The order of the low levels of BH₂⁵⁺ (isosceles triangle with apex angle 90°, R = 0.6 bohr)

Two electrons move in the continuum around fixed nuclei: H(1) and H(2) are each a distance R from B, at an angle of 90°, where R = 0.6. In atomic units Ĥ = h₁ + h₂ + 1/r₁₂, with h = −∇²/2 − 1/r_H(1) − 5/r_B − 1/r_H(2). Energies omit the nuclear repulsion, 2·5/0.6 + 1/0.849 ≈ 17.845. The point group is C2v, with H(1) at (0, 0.42, −0.30), B at (0, 0, 0.12) and H(2) at (0, −0.42, −0.30). Levels are numbered 1¹A₁, 2¹A₁, … in each sector. How much of their order can be proved?

Bounds are rounded outwards (lower ones down, upper ones up). Gaps come from the printed numbers.

The states of h below −1.23 are counted by the eigenvalues above 1 of its Birman–Schwinger kernel. Expanding that in 1950 Sturmians, with a bound on the rest, shows that eigenvalue number 31 is at most 0.903, so there are only 30: 13×a₁ + 7×b₂ + 7×b₁ + 3×a₂. Gaussian orbitals |i⟩ approximate those, and 3×b₁ + 3×b₂ + 6×a₁ + a₂ more allow for correlation. Bounds on their residuals prove h ≥ Σ eᵢ|i⟩⟨i| − 1.23(1 − P), where P projects on all 43. These are the main ones used below, with their radius about the centre of charge, their mean inverse distance from each kind of centre (which shows where they sit) and their e:

orbital | √⟨r²⟩ | ⟨1/r_H(1)⟩ | ⟨1/r_B⟩ | e
1a₁ | 0.357 | 1.70 | 5.00 | −15.854
2a₁ | 0.828 | 1.69 | 1.67 | −6.136
1b₂ | 0.844 | 1.59 | 1.53 | −5.890
1b₁ | 0.906 | 1.17 | 1.47 | −5.307
3a₁ | 1.1 | 0.91 | 1.42 | −4.838
2b₂ | 1.5 | 0.85 | 0.82 | −2.817
4a₁ | 1.7 | 0.83 | 0.78 | −2.794

Without repulsion a configuration has its bare energy, the sum of its e. A state with an electron outside P is only known to lie above −15.854 − 1.23 = −17.084, a ceiling on every bound from these orbitals. Bazley's projection restores part of the repulsion: by Cauchy–Schwarz, 1/r₁₂ is at least the operator that is (Q r₁₂ Q)⁻¹ on a set Q of configurations and 0 elsewhere, so that replacement lowers every level. Here Q holds all 1849 products, and the true Ĥ in the same space gives upper bounds (32 s). Each gap is relative to the level's distance below the one-electron ion at −15.852.

level | leading configuration (uncertified) | its bare energy | lower | upper | gap
1¹A₁ | (1a₁)² 99% | −15.854 − 15.854 = −31.708 | −28.907 | −28.709 | 1.5%
1³A₁ | 1a₁ 2a₁ 98% | −15.854 − 6.136 = −21.990 | −20.737 | −20.717 | 0.41%
2¹A₁ | 1a₁ 2a₁ 96% | −15.854 − 6.136 = −21.990 | −20.494 | −20.420 | 1.6%
1³B₂ | 1a₁ 1b₂ 98% | −15.854 − 5.890 = −21.744 | −20.465 | −20.447 | 0.39%
1¹B₂ | 1a₁ 1b₂ 97% | −15.854 − 5.890 = −21.744 | −20.291 | −20.235 | 1.3%
1³B₁ | 1a₁ 1b₁ 98% | −15.854 − 5.307 = −21.161 | −19.937 | −19.920 | 0.42%
1¹B₁ | 1a₁ 1b₁ 96% | −15.854 − 5.307 = −21.161 | −19.794 | −19.750 | 1.1%
2³A₁ | 1a₁ 3a₁ 98% | −15.854 − 4.838 = −20.692 | −19.637 | −19.625 | 0.32%
3¹A₁ | 1a₁ 3a₁ 95% | −15.854 − 4.838 = −20.692 | −19.486 | −19.444 | 1.2%
3³A₁ | 1a₁ 4a₁ 78% | −15.854 − 2.794 = −18.648 | −17.979 | −17.960 | 0.90%
4¹A₁ | 1a₁ 4a₁ 93% | −15.854 − 2.794 = −18.648 | −17.940 | −17.906 | 1.7%
2³B₂ | 1a₁ 2b₂ 95% | −15.854 − 2.817 = −18.671 | −17.935 | −17.910 | 1.2%
2¹B₂ | 1a₁ 2b₂ 94% | −15.854 − 2.817 = −18.671 | −17.931 | −17.904 | 1.3%

The same calculation puts every other level at −17.873 or above, so exactly 7·1 + 6·3 = 25 states lie lower, counting each level's spin and spatial degeneracy. The proved order is 1¹A₁ < 1³A₁ < {2¹A₁, 1³B₂} < 1¹B₂ < 1³B₁ < 1¹B₁ < 2³A₁ < 3¹A₁ < 3³A₁ < {4¹A₁, 2³B₂, 2¹B₂}, with overlapping enclosures in braces. Repulsion puts 3³A₁ below 2¹B₂, although 1a₁ 4a₁ starts 0.023 above 1a₁ 2b₂.

Separate Temple–Lehmann bounds with correlated Gaussians narrow 1¹A₁ to [−28.7181014, −28.7180732], 1³A₁ to [−20.720698, −20.720275] and 1³B₂ to [−20.449585, −20.449451].

Where one configuration makes up at least half of both a triplet and a singlet of the same symmetry, the best of these enclosures test Hund's rule. The means are those of the pure configuration in each spin:

configuration | levels | ⟨r₁₂⟩ | ⟨1/r₁₂⟩ | singlet − triplet | lower level
1a₁ 2a₁ | 1³A₁, 2¹A₁ | 0.898, 0.825 | 1.31, 1.67 | [0.226275, 0.300698] | triplet
1a₁ 1b₂ | 1³B₂, 1¹B₂ | 0.885, 0.807 | 1.34, 1.62 | [0.158451, 0.214585] | triplet
1a₁ 1b₁ | 1³B₁, 1¹B₁ | 0.924, 0.857 | 1.29, 1.53 | [0.126, 0.187] | triplet
1a₁ 3a₁ | 2³A₁, 3¹A₁ | 1.07, 1.04 | 1.10, 1.35 | [0.139, 0.193] | triplet
1a₁ 4a₁ | 3³A₁, 4¹A₁ | 1.65, 1.64 | 0.742, 0.783 | [0.020, 0.073] | triplet
1a₁ 2b₂ | 2³B₂, 2¹B₂ | 1.47, 1.47 | 0.806, 0.821 | [−0.021, 0.031] | undecided